He⁺ in a spherical cavity with a harmonic potential: Temple and Lehmann bounds

In atomic units, H = −½∇² − 2/r + 0.125r² acts in the 3D continuum region r < 2, with ψ = 0 at r = 2. Enclose E, the lowest level with ℓ = 1. Levels are counted within that sector.

Bounds, including intermediate ones, are rounded outwards (lower ones down, upper ones up). Gaps and percentages come from the printed numbers.

If E < ρ ≤ E₂, the second level, then (H − E)(H − ρ) ≥ 0. That gives Temple's E ≥ ⟨H⟩ − variance/(ρ − ⟨H⟩) whenever ⟨H⟩ < ρ. The term 0.125r² is at least 0. Removing the wall at r = 2 lowers every level, to the Coulomb level n = 1 + 2 = 3, so E₂ ≥ −2²/(2·3²) ≥ −0.2223. A share 0.26 of the kinetic energy holds −2/r above its level n = 2, −0.5/0.26. The other 0.74 sees the empty cavity, whose second level exceeds 7.459, so E₂ ≥ 0.74·7.459 − 0.5/0.26 ≥ 3.596. The tangent 2/r ≤ (5/8)/r² + 8/5 turns the empty cavity's Bessel order 3/2 into 1. That function's second positive zero exceeds 7.015, so E₂ ≥ 7.015²/8 − 8/5 ≥ 4.551. Rounding down, take ρ = 4.5.

Put r = 2x and write the radial function as r f(x). On 0 < x < 1,
  Hf = [−x f″ − 4f′ − (8 − 4x³)f]/(8x).
The measure is x⁴ dx, and f needs f(1) = 0. The first three basis functions are
  f₁ = 1 − x,  Hf₁ = −(1/2)/x + 1 + ½x² − ½x³
  f₂ = x − x²,  Hf₂ = −(1/2)/x + 1/4 + x + ½x³ − ½x⁴
  f₃ = x² − x³,  Hf₃ = −5/4 + (5/4)x + x² + ½x⁴ − ½x⁵
i, j | ⟨fᵢ, fⱼ⟩ | ⟨fᵢ, Hfⱼ⟩ | ⟨Hfᵢ, Hfⱼ⟩
1, 1 | 1/105 | 13/1260 | 1103/27720
1, 2 | 1/168 | 43/5040 | 11051/221760
2, 2 | 1/252 | 113/13860 | 31457/480480
1, 3 | 1/252 | 193/27720 | 78641/1441440
2, 3 | 1/360 | 799/110880 | 213197/2882880
3, 3 | 1/495 | 4853/720720 | 31201/360360

Alone, f₁ has ⟨H⟩ = 13/12 ≈ 1.08333 and variance 3.00442. Subtracting 3.00442/3.41667 ≈ 0.87934 gives E ≥ 0.203.
The 2×2 secular equation 660ε² − 4756ε + 3165 = 0 has roots 0.74185 and 6.4643 (rounded up), so E ≤ 0.74185. Lehmann's vector, which maximizes the Temple bound, is near
  f = 3f₁ − 2f₂ = 3 − 5x + 2x²,
  Hf = −(1/2)/x + 5/2 − 2x + (3/2)x² − (5/2)x³ + x⁴,
with ⟨H⟩ = 160/209 ≈ 0.76555 and variance 0.1434. Subtracting 0.1434/3.734 ≈ 0.03840 gives E ≥ 0.7271.
The 3×3 secular equation 25168ε³ − 553058ε² + 2507604ε − 1553463 = 0 has roots 0.73452, 5.2580 and 15.983 (rounded up), so E ≤ 0.73452. Lehmann's vector is near
  f = 9f₁ − 10f₂ + 3f₃ = 9 − 19x + 13x² − 3x³,
  Hf = (1/2)/x + 11/4 − (25/4)x + (15/2)x² − (19/2)x³ + (13/2)x⁴ − (3/2)x⁵,
with ⟨H⟩ = 535/728 ≈ 0.7348901 and variance 0.0025872. Subtracting 0.0025872/3.7651 ≈ 0.0006872 gives E ≥ 0.734202.

More polynomials close the gap, which is given relative to Δ = E₂ − E ≈ 4.49:
functions | Ritz upper | Temple with Ritz's vector | Lehmann lower | gap/Δ | seconds
1 | 1.09 | 0.20 | 0.20 | 0.20 | 0.001
2 | 0.742 | 0.691 | 0.728 | 0.0031 | 0.002
3 | 0.73452 | 0.73409 | 0.73423 | 6.5e-5 | 0.005
4 | 0.734466 | 0.734332 | 0.734407 | 1.3e-5 | 0.005
6 | 0.734458910 | 0.734458721 | 0.734458819 | 2.0e-8 | 0.007

The lower bound that each floor gives, with three functions (the last is min Hψ/ψ for a polynomial with one node):
floor | ρ | Lehmann
free atom | −0.2223 | no bound
shared kinetic energy | 3.596 | 0.734107
inverse-square tangent | 4.551 | 0.734236
local energy | 5.22 | 0.734392
At ρ = 4.5, raising the lower bound from 0.73423 to 0.734458819 closes 79% of the 3-function gap.

Local-energy bounds on the lowest level at four values of ℓ:
ℓ | lower | upper
0 | −1.8634 | −1.8633
1 | 0.7344 | 0.7345
2 | 2.6908 | 2.6909
3 | 4.8071 | 4.8072
So E lies above the lowest level of ℓ = 0, and below every level of ℓ = 2 and 3.